One electron on the bare nuclei of CH₂FNO₃ (SMILES O=[N+]([O-])C(O)F)

The 8 nuclei of CH₂FNO₃ are fixed by this idealized Z-matrix, in bohr and degrees:
O1
N2 O1 2.35
O3 N2 2.35 O1 125
C4 N2 2.85 O1 117 O3 180
O5 C4 2.7 N2 110 O1 140
F6 C4 2.55 N2 105 O1 −105
H7 C4 2.05 N2 110 O1 15
H8 O5 1.85 C4 104 N2 60
One nonrelativistic electron in ℝ³ has H = −½Δ − Σ Zᵢ/rᵢ in atomic units. We enclose the deepest levels of this ion, CH₂FNO₃⁴⁷⁺.

Bounds are rounded outwards (lower ones down, upper ones up). Percentages come from the printed numbers.

Near a nucleus Z, the other 7 attract by Φ + U₁ + U₂ + …, where the multipole Uₗ has the angular mean square (Mₗrˡ)²/(2l+1), so M₁ is the field. Its 1s level should be near e = −Z²/2 − Φ. Distances are shown rounded, but all sums use them unrounded.
O1: Φ = 7/2.35 + 8/4.17 + 6/4.44 + 8/6.51 + 9/5.84 + 1/4.65 + 1/7.02 ≈ 9.377, so e ≈ −41.377. The fields, 1.3 from N2, 0.46 from O3, 0.30 from C4, 0.26 from F6 and 3 more, combine to M₁ = 2.35; M₂ = 0.691 and M₃ = 0.245.
N2: Φ = 2×8/2.35 + 6/2.85 + 8/4.55 + 9/4.29 + 1/4.04 + 1/4.75 ≈ 13.230, so e ≈ −37.730. The fields, 1.4 from O1, 1.4 from O3, 0.74 from C4, 0.49 from F6 and 3 more, combine to M₁ = 0.330; M₂ = 0.840 and M₃ = 0.504.
O3: Φ = 8/4.17 + 7/2.35 + 6/4.46 + 8/5.14 + 9/5.39 + 1/6.12 + 1/4.51 ≈ 9.853, so e ≈ −41.853. The fields, 1.3 from N2, 0.46 from O1, 0.31 from F6, 0.30 from O5 and 3 more, combine to M₁ = 2.34; M₂ = 0.653 and M₃ = 0.236.
C4: Φ = 8/4.44 + 7/2.85 + 8/4.46 + 8/2.7 + 9/2.55 + 1/2.05 + 1/3.62 ≈ 13.305, so e ≈ −31.305. The fields, 1.4 from F6, 1.1 from O5, 0.86 from N2, 0.41 from O1 and 3 more, combine to M₁ = 1.36; M₂ = 0.279 and M₃ = 0.411.
O5: Φ = 8/6.51 + 7/4.55 + 8/5.14 + 6/2.7 + 9/4.23 + 1/3.98 + 1/1.85 ≈ 9.468, so e ≈ −41.468. The fields, 0.82 from C4, 0.50 from F6, 0.34 from N2, 0.30 from O3 and 3 more, combine to M₁ = 1.96; M₂ = 0.376 and M₃ = 0.161.
F6: Φ = 8/5.84 + 7/4.29 + 8/5.39 + 6/2.55 + 8/4.23 + 1/3.81 + 1/4.38 ≈ 9.225, so e ≈ −49.725. The fields, 0.92 from C4, 0.45 from O5, 0.38 from N2, 0.28 from O3 and 3 more, combine to M₁ = 2.05; M₂ = 0.480 and M₃ = 0.140.

Cutting space into disjoint balls and their exterior, with Neumann conditions, lowers every level. For a nucleus alone in a ball of radius d, the slopes of hydrogen's regular s and p solutions at Zd give floors, in units of Z²: F (d = 1.1) has its first two levels above −0.501×81 and −0.142×81; O (d = 0.7) has its first two levels above −0.503×64 and −0.181×64; N (d = 0.8) has its first two levels above −0.503×49 and −0.181×49; C (d = 0.8) has its first two levels above −0.509×36 and −0.193×36; H (d = 0.5) has no level under −3.056. In N2's ball the others attract by at most Σ Z/(distance − 0.8) ≈ 2×8/1.55 + 6/2.05 + 8/3.75 + 9/3.49 + 1/3.24 + 1/3.95, which rounds up to 18.6. The exterior's potential is harmonic, so it is lowest on some ball's surface. For each ball, here are that attraction, the floors under its first two levels, and the floor under the potential on its surface.
ball | others | first | second | surface
O1 | 11.7 | −43.9 | −23.3 | −23.2
N2 | 18.6 | −43.3 | −27.5 | −27.4
O3 | 12.4 | −44.6 | −24.0 | −23.9
C4 | 18.4 | −36.8 | −25.4 | −25.9
O5 | 11.8 | −44.0 | −23.4 | −23.3
F6 | 13.2 | −53.8 | −24.8 | −21.4
H8 (the worst H) | 15.3 | −18.4 | – | −17.3
So at most 6 levels lie under ρ = −27.5, set by N2's second level, and the ground energy is at least −53.8, against −1152 for the united atom.

With that count, Temple's lower bound lies about σ²/(−27.5 − e) under the energy of a trial function with variance σ². A plain 1s has σ² ≈ M₁²/Z² + 9M₂²/2Z⁴ + 45M₃²/Z⁶. The factor 1 + Σ Uₗ(1/(lZ²) + r/((l+1)Z)), over l ≤ L, cancels those multipoles and gains about 9M₁²/4Z⁴ + 15M₂²/2Z⁶ + 525M₃²/8Z⁸.
O1: σ² ≈ 2.35²/64 + 0.691²/910 + 0.245²/5825 ≈ 0.087, and with every remainder bounded it is at most 0.087, costing 0.087/13.9 = 0.0063. Polarizing gains 0.0030 + 1.4×10⁻⁵ + 2.3×10⁻⁷, and leaves σ² ≤ 0.00086, 9.1×10⁻⁵, 7.4×10⁻⁵ for L = 1, 2, 3.
N2: σ² ≈ 0.330²/49 + 0.840²/534 + 0.504²/2614 ≈ 0.0036, and with every remainder bounded it is at most 0.0038, costing 0.0038/10.2 = 0.00037. Polarizing gains 0.00010 + 4.5×10⁻⁵ + 2.9×10⁻⁶, and leaves σ² ≤ 0.0015, 0.00012, 5.7×10⁻⁶ for L = 1, 2, 3.
O3: σ² ≈ 2.34²/64 + 0.653²/910 + 0.236²/5825 ≈ 0.086, and with every remainder bounded it is at most 0.087, costing 0.087/14.4 = 0.0060. Polarizing gains 0.0030 + 1.2×10⁻⁵ + 2.2×10⁻⁷, and leaves σ² ≤ 0.00078, 8.7×10⁻⁵, 7.2×10⁻⁵ for L = 1, 2, 3.
C4: σ² ≈ 1.36²/36 + 0.279²/288 + 0.411²/1037 ≈ 0.052, and with every remainder bounded it is at most 0.053, costing 0.053/3.81 = 0.014. Polarizing gains 0.0032 + 1.3×10⁻⁵ + 6.6×10⁻⁶, and leaves σ² ≤ 0.00044, 0.00031, 0.00012 for L = 1, 2, 3.
O5: σ² ≈ 1.96²/64 + 0.376²/910 + 0.161²/5825 ≈ 0.060, and with every remainder bounded it is at most 0.061, costing 0.061/14.0 = 0.0044. Polarizing gains 0.0021 + 4.0×10⁻⁶ + 1.0×10⁻⁷, and leaves σ² ≤ 0.00028, 4.1×10⁻⁵, 3.5×10⁻⁵ for L = 1, 2, 3.
F6: σ² ≈ 2.05²/81 + 0.480²/1458 + 0.140²/11810 ≈ 0.052, and with every remainder bounded it is at most 0.052, costing 0.052/22.2 = 0.0023. Polarizing gains 0.0014 + 3.3×10⁻⁶ + 3.0×10⁻⁸, and leaves σ² ≤ 0.00024, 1.9×10⁻⁵, 1.6×10⁻⁵ for L = 1, 2, 3.

Lehmann's method treats the 6 functions together: if (H−λ)(H−ρ) is negative on the span of m of them, m levels lie between λ and ρ. Terms between sites are bounded by Cauchy–Schwarz. This and Ritz's upper bounds take 0.7 s of interval arithmetic. The table has each level's enclosure without polarization, its widths before rounding as L grows, and the best enclosure.
level | near | L=0 | widths at L=1, 2, 3 | best | width/Φ
1 | F6 | [−49.7277, −49.7252] | 1×10⁻⁵, 7×10⁻⁷, 6×10⁻⁷ | [−49.7267439, −49.7267432] | 8×10⁻⁶%
2 | O3 | [−41.8589, −41.8528] | 5×10⁻⁵, 5×10⁻⁶, 4×10⁻⁶ | [−41.855867, −41.855861] | 6×10⁻⁵%
3 | O5 | [−41.4720, −41.4676] | 2×10⁻⁵, 3×10⁻⁶, 2×10⁻⁶ | [−41.469731, −41.469728] | 3×10⁻⁵%
4 | O1 | [−41.3830, −41.3766] | 6×10⁻⁵, 6×10⁻⁶, 5×10⁻⁶ | [−41.379716, −41.379711] | 5×10⁻⁵%
5 | N2 | [−37.73035, −37.72998] | 0.0001, 1×10⁻⁵, 6×10⁻⁷ | [−37.7301330, −37.7301323] | 5×10⁻⁶%
6 | C4 | [−31.320, −31.305] | 0.0001, 8×10⁻⁵, 3×10⁻⁵ | [−31.30861, −31.30858] | 0.0002%

The O levels spread over at least 0.476, from O3 up to O1. To more digits C4's e is in [−31.3053597, −31.3053596], so level 6 lies between 0.00322 and 0.00326 below it. The balls' −53.8 was 8.2% too low.